Moment hierarchy for the spin-1/2 XY model in a field on the bilayer square lattice, J = (1, 1), h = 2.5

Spins 1/2 with Pauli matrices X, Y, Z sit on the infinite bilayer square lattice. Its 2D cell has two sites (A1, A2), and A1(1,0) is A1 shifted by (1,0) cells. Each cell's five bonds form two symmetry classes:
class 1, J₁ = 1: A1–A1(1,0), A1–A1(0,1), A2–A2(1,0), A2–A2(0,1) (in a layer, making separate nets)
class 2, J₂ = 1: A1–A2 (rungs, making dimers)
H = Σ J (XᵢXⱼ + YᵢYⱼ) − h Σ Zᵢ counts each bond once, with h = 2.5. Bound the ground-state energy per site, e.

Bounds and proved ranges are rounded outwards (lower ends down, upper ends up). Gaps and percentages come from the printed numbers.

Let t₁, t₂ be the means of ⟨XX + YY⟩ over each class and m that of ⟨Z⟩ over the sites. Then e = 2t₁ + 0.5 t₂ − 2.5 m. Averaged over spin rotations about z, a bond has ⟨XX⟩ = ⟨YY⟩ = t/2. Squares give a first bound. Products are symmetrized, so that anticommuting strings cancel, and a string outside H is bounded by ±1.
Call A1 site 0 and A1(1,0), A1(−1,0), A1(0,1), A1(0,−1), A2 sites 1 to 5, with T₁ = X₀X₁+X₀X₂+X₀X₃+X₀X₄+Y₀Y₁+Y₀Y₂+Y₀Y₃+Y₀Y₄, T₂ = X₀X₅+Y₀Y₅ and T₃ = Z₀. For V = −1.8 − 0.2 T₁ − 0.2 T₂ + T₃,
  0 ≤ V² = 3.24 + 0.72 T₁ + 0.72 T₂ − 3.6 T₃ + 0.04 T₁² + 0.08 T₁T₂ − 0.4 T₁T₃ + 0.04 T₂² − 0.4 T₂T₃ + T₃².
On average T₁ = 4t₁, T₂ = t₂, T₃ = m, T₁² ≤ 40, T₁T₂ ≤ 8, T₁T₃ = 0, T₂² ≤ 4, T₂T₃ = 0 and T₃² = 1, so 2.88 t₁ + 0.72 t₂ − 3.6 m ≥ −6.64.
Multiplying by 25/36 gives e ≥ −4.6112.

Any state bounds e from above. These repeat a unit along the given cell vectors, perhaps with commuting or disjoint gates on top, so that interval arithmetic can evaluate them on the infinite lattice.
optimized unit | repeated by | e ≤
four unentangled spins | (1,1) (1,−1) | −3.125 + 10⁻⁶
four spins with 10 commuting gates exp(−iθSᶻSᶻ), one a bond, in local axes | (1,1) (1,−1) | −3.2093
one 16-site cluster | (2,−2) (1,3) | −3.1937
one 16-site cluster joined by four 4-site gates | (2,2) (2,−2) | −3.2228

The matrix ⟨P†Q⟩ over any list of operators is positive semidefinite in every state. A ground state averaged over symmetries keeps its energy, so entries can be equated under translations and 16 point operations, and many vanish or coincide by spin symmetries and time reversal. Optimizing over the remaining entries, or moments, is a semidefinite program, whose dual certificate is verified in interval arithmetic. The list is centred on A1, with 1 included, and reach is the sum of an operator's sites' distances from the centre, in bonds. For example, with A1, A1(1,0), A2, A1(−1,0) as sites 0 to 3, the matrix's real part includes
P \ Q | X₀ | X₁ | X₂ | iZ₀Y₂ | iZ₀Y₃
X₀ | 1 | (1/2)t₁ | (1/2)t₂ | (1/2)t₂ | (1/2)t₁
X₁ | (1/2)t₁ | 1 | ⟨X₁X₂⟩ | 0 | 0
X₂ | (1/2)t₂ | ⟨X₁X₂⟩ | 1 | −⟨Z₀Z₂⟩ | 0
iZ₀Y₂ | (1/2)t₂ | 0 | −⟨Z₀Z₂⟩ | 1 | ⟨X₁X₂⟩
iZ₀Y₃ | (1/2)t₁ | 0 | 0 | ⟨X₁X₂⟩ | 1

rung | operators added (how many) | moments | e ≥ | relative gap to −3.2228 | uncertified t₁, t₂, m | seconds
1 | X, Y, Z to reach 1 (18); H's own bond strings to reach 1 (10) | 15 | −3.8251 | 19% | −1.13, −1.13, 0.40 | <0.1
2 | X, Y, Z to reach 3 (114); H's own bond strings to reach 3 (50) | 136 | −3.8243 | 19% | −1.14, −1.14, 0.39 | 0.1
3 | other Pauli strings on bonds to reach 3 (175) | 401 | −3.3188 | 3.0% | −0.89, −0.90, 0.43 | 0.6
4 | products of spins two steps apart to reach 2 (198) | 1007 | −3.2798 | 1.8% | −0.87, −0.88, 0.44 | 2
5 | X, Y, Z to reach 6 (438); H's own bond strings to reach 5 (130) | 2052 | −3.2666 | 1.4% | −0.86, −0.87, 0.44 | 16
Three-spin products live on connected triples.

Starting from rung 4's −3.2798, each group of operators is either dropped or extended by one shell, and the extensions' gains were used to choose rung 5:
operators | e ≥ if dropped | next reach (how many) | moments | e ≥ if extended
X, Y, Z | −3.3154 | 4 (198) | 1218 | −3.2730
H's own bond strings | −3.2833 | 5 (130) | 1283 | −3.2794
other Pauli strings on bonds | −3.3036 | 5 (455) | 1728 | −3.2708
products of spins two steps apart | −3.3188 | not run | – | –
three-spin products | absent | 2 (270) | 1564 | −3.2756
Dropping products of spins two steps apart costs most, 0.039 or 68% of that rung's gap. Of the extensions that were run, that of other Pauli strings on bonds gains most, 0.009 or 16% of that rung's gap.

Rung 5 raises the −4.6112 worked out above to −3.2666, with a separate certificate that isn't printed. So −3.2666 ≤ e ≤ −3.2228, which is 0.0978 to 0.1416 below the unentangled state's −3.125. Diagonalizing 16 sites with periods (2,2) (2,−2) gives an uncertified −3.2974, which the lower bound rules out for the infinite lattice. Minimizing and maximizing a mean under rung 4 and e ≤ −3.2228 bounds it too.
symmetry-averaged mean | rung 5, uncertified | best trial state | proved range
t₁ | −0.862 | −0.836 | −1.002 to −0.698
t₂ | −0.869 | −0.843 | −1.087 to −0.646
m | 0.444 | 0.452 | 0.294 to 0.586
XX on A1–A1(1,1) (2 steps) | 0.393 | not run | 0.315 to 0.466
XX on A1–A2(1,0) (2 steps) | 0.394 | not run | 0.306 to 0.465
XX on A1–A2(1,1) (3 steps) | −0.384 | not run | −0.467 to −0.279
XX on A1–A1(2,1) (3 steps) | −0.378 | not run | not run
XX on A1–A2(2,1) (4 steps) | 0.378 | not run | not run

At other values of h, rung 4 and a state with commuting gates, its repeating unit and angles chosen afresh for each row, give these bounds, beside the rung's uncertified means:
h | e ≥ | e ≤ | relative gap | t₁ | t₂ | m | XX on A1–A1(1,1)
1 | −2.8264 | −2.7385 | 3.2% | −1.06 | −1.07 | 0.17 | 0.47
1.5 | −2.9327 | −2.8493 | 2.9% | −1.02 | −1.02 | 0.26 | 0.46
2 | −3.0835 | −3.0058 | 2.6% | −0.95 | −0.96 | 0.35 | 0.43
3 | −3.5228 | −3.4614 | 1.8% | −0.77 | −0.77 | 0.53 | 0.36
3.5 | −3.8141 | −3.7641 | 1.3% | −0.64 | −0.64 | 0.63 | 0.30
4.5 | −4.5518 | −4.5305 | 0.47% | −0.30 | −0.30 | 0.85 | 0.15